BHe⁶⁺ at a bond length of 0.6, 4dσ state: a lower bound for an excited state, by cutting at its nodes

An electron moves around two fixed nuclei on the z axis: A, of charge 5, at z = −0.3, and B, of charge 2, at z = 0.3. The boron nucleus is A, not B. The electron's distances are a from A and b from B. In atomic units, without the constant Coulomb energy between A and B,
  H = −∇²/2 + V, with V = −5/a − 2/b.
Use the prolate spheroidal coordinates λ = 5(a + b)/3 and μ = 5(a − b)/3, and let p = λ² − μ², so that λ ≥ 1, −1 ≤ μ ≤ 1 and V = 10μ/p − 70λ/(3p). The eigenfunctions with angular momentum 0 about the axis can be taken to be a function of λ times a function of μ. E is the energy of the one with one node in λ and two nodes in μ, named here by its united-atom limit. Numerically, E ≈ −1.59650 (computed). The task is to prove E ≥ −1.6 without a basis set.

On functions of λ and μ, 0.18p(H + 1.6) acts as the sum of
  L = −(λ² − 1)∂²/∂λ² − 2λ∂/∂λ + 0.288λ² − 4.2λ and
  M = −(1 − μ²)∂²/∂μ² + 2μ∂/∂μ + 1.8μ − 0.288μ².
Let F be L's eigenvalue with one node, and G be M's with two nodes. If −1.6 is replaced by a higher energy, F + G falls, because p > 0, and it vanishes at E. So the claim is that F + G ≥ 0. Numerically F ≈ −5.9067 and G ≈ 5.9255, so the two lower bounds can afford to lose 0.0188 between them.

To bound an eigenvalue with n nodes, cut the range at any n points. Vanishing there is n conditions, so by the min–max principle the eigenvalue is at least the lowest of the pieces' own lowest eigenvalues, for functions that vanish at the cuts. Nothing is lost if the cuts are at the true nodes. By Barta's inequality, a piece's lowest eigenvalue is at least the infimum of w = Lφ/φ, or Mφ/φ, for any smooth φ that is positive inside it. Take φ to be exp(−S) times a factor that vanishes at the cuts, with separate coefficients in S on each piece. Each round works on one variable, and first tries moving its cuts, if any are free to move. If there are none, or that wins back too little of the loss, it adds a term instead. The terms to try are drawn at random from a short list, with some constants sized from the computed mean of λ on its outermost piece. They are judged by the total over the pieces, since moving the cuts can share out a gain. Optimized values are only computed. The losses come from the printed numbers, as does the final percentage, which is rounded up.

A hydrogen-like 4d orbital with this energy has its radial node at r ≈ 1.68. At that distance from the axis in the midplane, λ = √(1 + 100r²/9), so first cut at λ = 5.7.
On 1 ≤ λ ≤ 5.7, with φ = (5.7 − λ) exp(−αλ),
  w = −α²(λ² − 1) + (2α − 4.2)λ + 0.288λ² − 2α(λ² − 1)/(5.7 − λ) + 2λ/(5.7 − λ).
The best choice is α ≈ −0.069, for which inf w ≈ −7.91.
On λ ≥ 5.7, with φ = (λ − 5.7) exp(−αλ),
  w = −α²(λ² − 1) + (2α − 4.2)λ + 0.288λ² + 2α(λ² − 1)/(λ − 5.7) − 2λ/(λ − 5.7).
The best choice is α ≈ 0.340, for which inf w ≈ −6.84.

First cut μ at the nodes of the united atom's spherical harmonic, μ = −0.58 and 0.58. With only μ in S, some piece has no bound (computed), so include μ² too.
On −1 ≤ μ ≤ −0.58, with φ = (−0.58 − μ) exp(−αμ − βμ²),
  w = 2β(1 − μ²) + (1.8 − 2α)μ − (4β + 0.288)μ² − 2α(1 − μ²)/(−0.58 − μ) − 2μ/(−0.58 − μ) − 4βμ(1 − μ²)/(−0.58 − μ) − (1 − μ²)(α + 2βμ)².
The best choice is α ≈ 0.984 and β ≈ 0.118, for which inf w ≈ 4.17.
On −0.58 ≤ μ ≤ 0.58, with φ = (0.58 + μ)(0.58 − μ) exp(−αμ − βμ²),
  w = 2β(1 − μ²) + (1.8 − 2α)μ − (4β + 0.288)μ² − (6μ² − 2)/((0.58 + μ)(0.58 − μ)) − 4αμ(1 − μ²)/((0.58 + μ)(0.58 − μ)) − 8βμ²(1 − μ²)/((0.58 + μ)(0.58 − μ)) − (1 − μ²)(α + 2βμ)².
The best choice is α ≈ 0.088 and β ≈ −0.087, for which inf w ≈ 5.73.
On 0.58 ≤ μ ≤ 1, with φ = (μ − 0.58) exp(−αμ − βμ²),
  w = 2β(1 − μ²) + (1.8 − 2α)μ − (4β + 0.288)μ² + 2α(1 − μ²)/(μ − 0.58) + 2μ/(μ − 0.58) + 4βμ(1 − μ²)/(μ − 0.58) − (1 − μ²)(α + 2βμ)².
The best choice is α ≈ −1.13 and β ≈ 0.279, for which inf w ≈ 7.42.

Round 1. The bounds lose 2.0 on F and 1.8 on G, so work on F. An attempt to move the cut gains little. The piece whose bound is furthest below its own computed level is λ ≥ 5.7, where the best S is about 0.34λ, for which w is 41.3, −2.3, −6.8, −0.1 and 50.2 at λ = 5.9, 7.1, 9.4, 15.3 and 26.8. Try another term in S:
  term | inf w on each piece
  1/(1 + λ) | −6.34, −5.17
  λ² | −7.07, −6.84
  1/λ | −6.92, −5.35
On the unbounded piece, λ² or λ³ would send w to −∞, so neither is ever used there, and the last entry in such a row is just the old bound.
Keep 1/(1 + λ), which has the highest total, so that S = αλ + β/(1 + λ).

Round 2. The bounds lose 0.43 on F and 1.8 on G, so work on G. The lowest piece is −1 ≤ μ ≤ −0.58. A piece's level rises as it shrinks, so adjust the cuts numerically, towards equal bounds. Rounded, the new cuts are at μ = −0.6666 and 0.4674, and inf w on the pieces is 5.9175, 5.9160 and 5.9158.

Round 3. The bounds lose 0.43 on F and 0.0097 on G, so work on F. The lowest piece is 1 ≤ λ ≤ 5.7. A piece's level rises as it shrinks, so adjust the cut numerically, towards equal bounds. Rounded, the new cut is at λ = 5.43, and inf w on the pieces is −6.060 and −6.074.

Round 4. The bounds lose 0.17 on F and 0.0097 on G, so work on F. An attempt to move the cut gains little. The piece whose bound is furthest below its own computed level is λ ≥ 5.43, where the best S is about 0.4253λ + 9.7/(1 + λ), for which w is −4.93, −5.34, −5.99, −4.14 and 19.10 at λ = 5.6, 6.8, 9.2, 15 and 26.5. Try another term in S:
  term | inf w on each piece
  ln(1 + λ) | −6.016, −5.683
  λ³ | −6.010, −6.074
  1/λ | −6.045, −5.735
  λ² | −6.004, −6.074
Keep ln(1 + λ), which has the highest total, so that S = αλ + β/(1 + λ) + γ ln(1 + λ).

Round 5. The bounds lose 0.11 on F and 0.0097 on G, so work on F. The lowest piece is 1 ≤ λ ≤ 5.43. A piece's level rises as it shrinks, so adjust the cut numerically, towards equal bounds. Rounded, the new cut is at λ = 5.347, and inf w on the pieces is −5.9288 and −5.9271.

Round 6. The bounds lose 0.022 on F and 0.0097 on G, so work on F. An attempt to move the cut gains little. The piece whose bound is furthest below its own computed level is 1 ≤ λ ≤ 5.347, where the best S is about 0.4553λ + 3.86/(1 + λ) − 1.1 ln(1 + λ), for which w is −5.782, −5.921, −5.921, −5.911 and −5.183 at λ = 1.2, 2.2, 3.2, 4.1 and 5. Try another term in S:
  term | inf w on each piece
  λ² | −5.9170, −5.9271
  1/λ | −5.9005, −5.9256
  ln(10 + λ) | −5.9145, −5.9263
  ln(λ) | −5.9019, −5.9255
  1/(10 + λ) | −5.9121, −5.9269
Keep 1/λ, which has the highest total, so that S = αλ + β/(1 + λ) + γ ln(1 + λ) + δ/λ.

Round 7. The bounds lose 0.019 on F and 0.0097 on G, so work on F. The lowest piece is λ ≥ 5.347. A piece's level rises as it shrinks, so adjust the cut numerically, towards equal bounds. Rounded, the new cut is at λ = 5.35332, and inf w on the pieces is −5.9070 and −5.9070.

The bounds are now about −5.9070 and 5.9158, whose sum is safely positive. So it is enough to prove F ≥ −5.91 and G ≥ 5.91. On each piece, try subsets of the terms, and keep the fewest that leave room for rounding. Round their coefficients one at a time, optimizing the rest again. With these rounded coefficients, each piece's inequality is one for a polynomial on an interval, and is proved by Bernstein subdivision:
  1 ≤ λ ≤ 5.35332: φ = (5.35332 − λ) exp(−S) with S = 0.53λ + 1.15/(1 + λ) − 1.84 ln(1 + λ) + 0.55/λ gives w ≥ −5.91
  λ ≥ 5.35332: φ = (λ − 5.35332) exp(−S) with S = 0.5361λ + 0.91/(1 + λ) − 1.9 ln(1 + λ) + 0.6/λ gives w ≥ −5.91
  −1 ≤ μ ≤ −0.6666: φ = (−0.6666 − μ) exp(−S) with S = 1.48μ + 0.24μ² gives w ≥ 5.91
  −0.6666 ≤ μ ≤ 0.4674: φ = (0.4674 − μ)(0.6666 + μ) exp(−S) with S = 0.298μ − 0.016μ² gives w ≥ 5.91
  0.4674 ≤ μ ≤ 1: φ = (μ − 0.4674) exp(−S) with S = −0.724μ + 0.2μ² gives w ≥ 5.91
Hence F + G ≥ 0, and E ≥ −1.6, which is within 0.22% of the computed E.